Lehmann's bounds on four ¹A₁ levels of Be₂H⁷⁺ (isosceles triangle with apex angle 45°, R = 0.8 bohr)

Two electrons move in the continuum around fixed nuclei: Be(1) and Be(2) are each a distance R from H, at an angle of 45°, where R = 0.8. In atomic units Ĥ = h₁ + h₂ + 1/r₁₂, with h = −∇²/2 − 4/r_Be(1) − 1/r_H − 4/r_Be(2). Energies omit the nuclear repulsion, 16/0.6123 + 2·4/0.8 ≈ 36.131. The point group is C2v, with Be(1) at (0, 0.31, −0.08), H at (0, 0, 0.66) and Be(2) at (0, −0.31, −0.08). In the sector ¹A₁ (totally symmetric), the levels are E₀ ≤ E₁ ≤ …, with each multiplet counted once. Enclose the lowest few together.

Energy bounds are rounded outwards (lower ones and ρ down, upper ones up), and certified gaps are rounded up. Heights above E₀ and their percentages come from the printed bounds.

The states of h below −1.88 are counted by the eigenvalues above 1 of its Birman–Schwinger kernel. Expanding that in 1950 Sturmians, with a bound on the rest, shows that eigenvalue number 31 is at most 0.955, so there are only 30: 13×a₁ + 7×b₂ + 7×b₁ + 3×a₂. Gaussian orbitals |i⟩ approximate those, and 4×a₁ + 2×b₂ + a₂ + 2×b₁ more allow for correlation. Bounds on their residuals prove h ≥ Σ eᵢ|i⟩⟨i| − 1.88(1 − P), where P projects on all 39. These are the main ones used below, with their radius about the centre of charge, their mean inverse distance from each kind of centre (which shows where they sit) and their e:

orbital | √⟨r²⟩ | ⟨1/r_Be(1)⟩ | ⟨1/r_H⟩ | e
1a₁ | 0.434 | 3.06 | 1.33 | −17.371
1b₂ | 0.556 | 2.96 | 1.20 | −12.236
2a₁ | 0.790 | 1.46 | 1.95 | −8.228
3a₁ | 1.1 | 1.22 | 0.90 | −6.353
4a₁ | 1.1 | 1.17 | 1.05 | −4.891
5a₁ | 1.3 | 0.90 | 0.96 | −4.269
6a₁ | 1.7 | 0.76 | 0.85 | −3.890

Without repulsion a configuration has its bare energy, the sum of its e. A state with an electron outside P is only known to lie above −17.371 − 1.88 = −19.251, a ceiling on every bound from these orbitals. Bazley's projection restores part of the repulsion: by Cauchy–Schwarz, 1/r₁₂ is at least the operator that is (Q r₁₂ Q)⁻¹ on a set Q of configurations and 0 elsewhere, so that replacement lowers every level.

Alone in Q, a configuration is lifted by 1/⟨r₁₂⟩, which is less than its true ⟨1/r₁₂⟩, while the others stay at their bare energies. The lowest few are:

sector | configuration | bare | ⟨r₁₂⟩ | bare + 1/⟨r₁₂⟩ | ⟨1/r₁₂⟩
¹A₁ | (1a₁)² | −17.371 − 17.371 = −34.742 | 0.5520 | −32.93 | 2.38
¹A₁ | 1a₁ 2a₁ | −17.371 − 8.228 = −25.599 | 0.8011 | −24.35 | 1.61
¹A₁ | (1b₂)² | −12.236 − 12.236 = −24.472 | 0.6985 | −23.04 | 2.06
¹A₁ | 1a₁ 3a₁ | −17.371 − 6.353 = −23.724 | 1.104 | −22.82 | 1.24
¹A₁ | 1a₁ 4a₁ | −17.371 − 4.891 = −22.262 | 1.115 | −21.37 | 1.17
¹A₁ | 1a₁ 5a₁ | −17.371 − 4.269 = −21.640 | 1.309 | −20.88 | 0.923
¹A₁ | 1a₁ 6a₁ | −17.371 − 3.890 = −21.261 | 1.688 | −20.67 | 0.793

That projection supplies a ρ ≤ Eₙ. Take the lowest n Ritz functions ψ of K correlated Gaussians, with upper bounds λ and residuals r = (Ĥ − λ)ψ. If their matrix of (Ĥ − x)(Ĥ − ρ) has k negative eigenvalues, then at least k levels lie between x and ρ, so Eₙ₋ₖ > x. That is Lehmann's bound. Even with half its kinetic energy, h is certified to stay above −26. So with T the electrons' kinetic energy and any s > 0, Ĥ + c ≥ (T + s)/2 for c = 52 + s/2. Dividing the product by Ĥ + c gives a weighted bound, in which (ρ + c)μ takes the place of ‖r‖² when x is near λ, for a certified μ ≥ 2⟨r|(T + s)⁻¹|r⟩. For comparison, "one by one" estimates the gap from applying that to single functions from the top down, each taking as its ρ the better of the result for the level above and Bazley's bound on it.

¹A₁ has 17·18/2 (a₁⊗a₁) + 9·10/2 (b₂⊗b₂) + 9·10/2 (b₁⊗b₁) + 4·5/2 (a₂⊗a₂) = 253 configurations. With Q made from the lowest orbitals:

orbitals | size of Q | E₀ ≥ | E₁ ≥ | E₂ ≥ | E₃ ≥ | E₄ ≥
1 | 1 | −32.931 | −25.599 | −24.472 | −23.724 | −22.262
2 | 2 | −32.850 | −25.599 | −23.724 | −22.950 | −22.262
3 | 4 | −32.837 | −24.343 | −23.724 | −22.948 | −22.262
4 | 5 | −32.828 | −24.343 | −23.724 | −22.947 | −22.262
6 | 10 | −32.776 | −24.338 | −22.904 | −22.761 | −22.262
9 | 18 | −32.773 | −24.322 | −22.884 | −22.755 | −21.640
13 | 34 | −32.765 | −24.272 | −22.882 | −22.752 | −21.328
30 | 153 | −32.742 | −24.252 | −22.859 | −22.700 | −21.285
34 | 187 | −32.725 | −24.225 | −22.786 | −22.697 | −21.237
39 | 253 | −32.597 | −24.144 | −22.690 | −22.592 | −21.222

Take n = 4, ρ = −21.222, s = 10 and c = 57. In brackets is each Ritz value's gap to its weighted lower bound, with both rounded outwards:

K | λ₀ | λ₁ | λ₂ | λ₃ | seconds
8 | −32.123 (8.337) | −23.601 (13.493) | −22.203 (11.826) | −22.039 (9.355) | 0.5
16 | −32.394 (0.524) | −23.856 (4.781) | −22.501 (5.310) | −22.375 (4.534) | 1.2
32 | −32.447 (0.103) | −24.031 (1.059) | −22.574 (1.114) | −22.457 (1.075) | 2.6
64 | −32.457 (0.018) | −24.068 (0.176) | −22.592 (0.229) | −22.473 (0.259) | 7.8
128 | −32.4596 (0.0030) | −24.073 (0.026) | −22.596 (0.036) | −22.477 (0.042) | 24
256 | −32.45997 (0.00040) | −24.0741 (0.0038) | −22.5968 (0.0058) | −22.4775 (0.0065) | 90

At K = 256, the certified gaps compare with the estimates from the matrix's diagonal alone:

level | ‖r‖²/(ρ − λ) | unweighted gap | μ(ρ + c)/(ρ − λ) | weighted gap | one by one
E₀ | 5.14/11.23797 ≈ 0.46 | 0.49 | 0.000123·35.778/11.23797 ≈ 0.00039 | 0.00040 | 0.00048
E₁ | 4.33/2.8521 ≈ 1.5 | 3.4 | 0.000293·35.778/2.8521 ≈ 0.0037 | 0.0038 | 0.0071
E₂ | 4.57/1.3748 ≈ 3.3 | 3.1 | 0.000220·35.778/1.3748 ≈ 0.0057 | 0.0058 | 0.067
E₃ | 4.89/1.2555 ≈ 3.9 | 2.4 | 0.000225·35.778/1.2555 ≈ 0.0064 | 0.0065 | 0.0064

level | leading configurations (uncertified) | best enclosure | height above E₀
E₀ | (1a₁)² 99% | [−32.46037, −32.45997] | —
E₁ | 1a₁ 2a₁ 98% | [−24.0779, −24.0741] | [8.38207, 8.38627] (±0.025%)
E₂ | 1a₁ 3a₁ 60%, (1b₂)² 36% | [−22.6026, −22.5968] | [9.85737, 9.86357] (±0.031%)
E₃ | (1b₂)² 58%, 1a₁ 3a₁ 37% | [−22.4840, −22.4775] | [9.97597, 9.98287] (±0.035%)